Testing the harmonic approximation for a sextic potential in three dimensions

(a) A particle in three dimensions has H = −∇² + V with V = 9r⁶ + r⁴/4 + r²/2 (ħ²/2m = 1). E₀ is its lowest energy. Let C be the estimate of E₀ from the harmonic approximation at the minimum of V. Prove or refute the claim E₀ ≥ C.
(b) E₀ is its lowest energy with angular momentum ℓ = 2. The rest is as in (a).
(c) E₀ is its lowest energy with angular momentum ℓ = 3. The rest is as in (a).

Bounds are rounded outwards (lower ones down, upper ones up), and in the proof C is rounded towards E₀. Gaps and percentages come from the rounded numbers as printed.

(a) The ground state has no node, so work among radial states. Here ∇²ψ = ψ″ + 2ψ′/r, with weight r².

V is least at r = 0, where V ≈ (1/2)r², a 3-dimensional oscillator. So C = 3√(1/2) = 3√2/2 < 2.13.

For real W(r), integrating ‖ψ′ + Wψ‖² by parts gives H = A†A + U, with A = d/dr + W and U = V + div W − W², where div W = W′ + 2W/r (it is enough to treat ψ that vanish near r = 0). As A†A ≥ 0, E₀ ≥ inf U, and a number lies under U if the difference can be written with no negative term. With W = ar, U = 9r⁶ + r⁴/4 + (1/2 − a²)r² + 3a, and inf U is largest near a = 2.86. For W = 3r,
  div W = 9 and W² = 9r²
  U = 9r⁶ + r⁴/4 − 17r²/2 + 9
  U − 47/8 = 9r⁶ + r⁴/4 − 17r²/2 + 25/8 = (r² − 1/2)²(9r² + 1/4) + 9(r² − 7/12)² ≥ 0
so E₀ ≥ 47/8 > 5.87. That exceeds C, so the claim is true here.

Upper bound. The mean energy of any trial state is at least E₀. The state ψ = e^(−ar²/2) has ⟨rⁿ⁺²⟩/⟨rⁿ⟩ = (n + 3)/(2a), and kinetic energy 3a/2. So ⟨H⟩ = 3a/2 + 945/(8a³) + 15/(16a²) + 3/(4a), which has a minimum near a = 3.97, and a = 4 gives E₀ ≤ 6 + 945/512 + 15/256 + 3/16 = 4143/512 < 8.10.

A more flexible state does better. Take ψ = (1 + 3r²)φ with φ = e^(−3r²), so that ψ′/φ = −18r³. Averaging over the normalized φ², ⟨rⁿ⁺²⟩/⟨rⁿ⟩ = (n + 3)/12, so ⟨r²⟩ = 1/4, ⟨r⁴⟩ = 5/48, ⟨r⁶⟩ = 35/576, ⟨r⁸⟩ = 35/768 and ⟨r¹⁰⟩ = 385/9216. Then
  norm = ⟨9r⁴ + 6r² + 1⟩ = 15/16 + 3/2 + 1 = 55/16
  kinetic = ⟨324r⁶⟩ = 315/16
  potential = ⟨81r¹⁰ + 225r⁸/4 + 15r⁶ + 13r⁴/4 + r²/2⟩ = 3465/1024 + 2625/1024 + 175/192 + 65/192 + 1/8 = 3749/512
and E₀ ≤ (315/16 + 3749/512)/(55/16) = 13829/1760 < 7.86.

So 5.87 ≤ E₀ ≤ 7.86, a gap of 26% of the zero-point energy. Numerically (uncertified) E₀ ≈ 7.784. On the same scale the lower bound misses it by 25%, and the upper bounds 8.10 and 7.86 by 4.1% and 0.98%. C ≈ 2.121 lies below the numerical E₀ by 73% of that scale.

(b) Writing ψ = r²Yf(r), with Y a spherical harmonic, makes f a radial function in 7 dimensions, with ∇²f = f″ + 6f′/r and weight r⁶.

V is least at r = 0, where V ≈ (1/2)r², a 7-dimensional oscillator. So C = 7√(1/2) = 7√2/2 < 4.95.

For real W(r), integrating ‖f′ + Wf‖² by parts gives H = A†A + U, with A = d/dr + W and U = V + div W − W², where div W = W′ + 6W/r (it is enough to treat f that vanish near r = 0). With W = ar, U = 9r⁶ + r⁴/4 + (1/2 − a²)r² + 7a, and inf U is largest near a = 4.32. For W = 4r,
  div W = 28 and W² = 16r²
  U = 9r⁶ + r⁴/4 − 31r²/2 + 28
  U − 81/4 = 9r⁶ + r⁴/4 − 31r²/2 + 31/4 = (r² − 3/4)²(9r² + 55/4) + r²/16 + 1/64 ≥ 0
so E₀ ≥ 81/4 = 20.25. That exceeds C, so the claim is true here.

Upper bound. The state f = e^(−ar²/2) has ⟨rⁿ⁺²⟩/⟨rⁿ⟩ = (n + 7)/(2a), and kinetic energy 7a/2. So ⟨H⟩ = 7a/2 + 6237/(8a³) + 63/(16a²) + 7/(4a), which has a minimum near a = 5.13, and a = 5 gives E₀ ≤ 35/2 + 6237/1000 + 63/400 + 7/20 = 48489/2000 < 24.25.

A more flexible state does better. Take f = (1 + 7r²/2)φ with φ = e^(−7r²/2), so that f′/φ = −49r³/2. Averaging over the normalized φ², ⟨rⁿ⁺²⟩/⟨rⁿ⟩ = (n + 7)/14, so ⟨r²⟩ = 1/2, ⟨r⁴⟩ = 9/28, ⟨r⁶⟩ = 99/392, ⟨r⁸⟩ = 1287/5488 and ⟨r¹⁰⟩ = 19305/76832. Then
  norm = ⟨49r⁴/4 + 7r² + 1⟩ = 63/16 + 7/2 + 1 = 135/16
  kinetic = ⟨2401r⁶/4⟩ = 4851/32
  potential = ⟨441r¹⁰/4 + 1057r⁸/16 + 135r⁶/8 + 15r⁴/4 + r²/2⟩ = 173745/6272 + 194337/12544 + 13365/3136 + 135/112 + 1/4 = 87649/1792
and E₀ ≤ (4851/32 + 87649/1792)/(135/16) = 71861/3024 < 23.77.

So 20.25 ≤ E₀ ≤ 23.77, a gap of 15% of the height above the bottom of the well. Numerically (uncertified) E₀ ≈ 23.646. On the same scale the lower bound misses it by 14%, and the upper bounds 24.25 and 23.77 by 2.6% and 0.52%. C ≈ 4.950 lies below the numerical E₀ by 79% of that scale.

(c) Writing ψ = r³Yf(r), with Y a spherical harmonic, makes f a radial function in 9 dimensions, with ∇²f = f″ + 8f′/r and weight r⁸.

V is least at r = 0, where V ≈ (1/2)r², a 9-dimensional oscillator. So C = 9√(1/2) = 9√2/2 < 6.37.

For real W(r), integrating ‖f′ + Wf‖² by parts gives H = A†A + U, with A = d/dr + W and U = V + div W − W², where div W = W′ + 8W/r (it is enough to treat f that vanish near r = 0). With W = ar, U = 9r⁶ + r⁴/4 + (1/2 − a²)r² + 9a, and inf U is largest near a = 4.89. For W = 5r,
  div W = 45 and W² = 25r²
  U = 9r⁶ + r⁴/4 − 49r²/2 + 45
  U − 59/2 = 9r⁶ + r⁴/4 − 49r²/2 + 31/2 = (r² − 1)²(9r² + 37/4) + 9(r² − 5/6)² ≥ 0
so E₀ ≥ 59/2 = 29.5. That exceeds C, so the claim is true here.

Upper bound. The state f = e^(−ar²/2) has ⟨rⁿ⁺²⟩/⟨rⁿ⟩ = (n + 9)/(2a), and kinetic energy 9a/2. So ⟨H⟩ = 9a/2 + 11583/(8a³) + 99/(16a²) + 9/(4a), which has a minimum near a = 5.62, and a = 6 gives E₀ ≤ 27 + 429/64 + 11/64 + 3/8 = 137/4 = 34.25.

A more flexible state does better. Take f = (1 + 5r²)φ with φ = e^(−15r²/4), so that f′/φ = 5r/2 − 75r³/2. Averaging over the normalized φ², ⟨rⁿ⁺²⟩/⟨rⁿ⟩ = (n + 9)/15, so ⟨r²⟩ = 3/5, ⟨r⁴⟩ = 11/25, ⟨r⁶⟩ = 143/375, ⟨r⁸⟩ = 143/375 and ⟨r¹⁰⟩ = 2431/5625. Then
  norm = ⟨25r⁴ + 10r² + 1⟩ = 11 + 6 + 1 = 18
  kinetic = ⟨5625r⁶/4 − 375r⁴/2 + 25r²/4⟩ = 2145/4 − 165/2 + 15/4 = 915/2
  potential = ⟨225r¹⁰ + 385r⁸/4 + 24r⁶ + 21r⁴/4 + r²/2⟩ = 2431/25 + 11011/300 + 1144/125 + 231/100 + 3/10 = 109279/750
and E₀ ≤ (915/2 + 109279/750)/18 = 113101/3375 < 33.52.

So 29.50 ≤ E₀ ≤ 33.52, a gap of 12% of the height above the bottom of the well. Numerically (uncertified) E₀ ≈ 33.363. On the same scale the lower bound misses it by 12%, and the upper bounds 34.25 and 33.52 by 2.7% and 0.47%. C ≈ 6.364 lies below the numerical E₀ by 81% of that scale.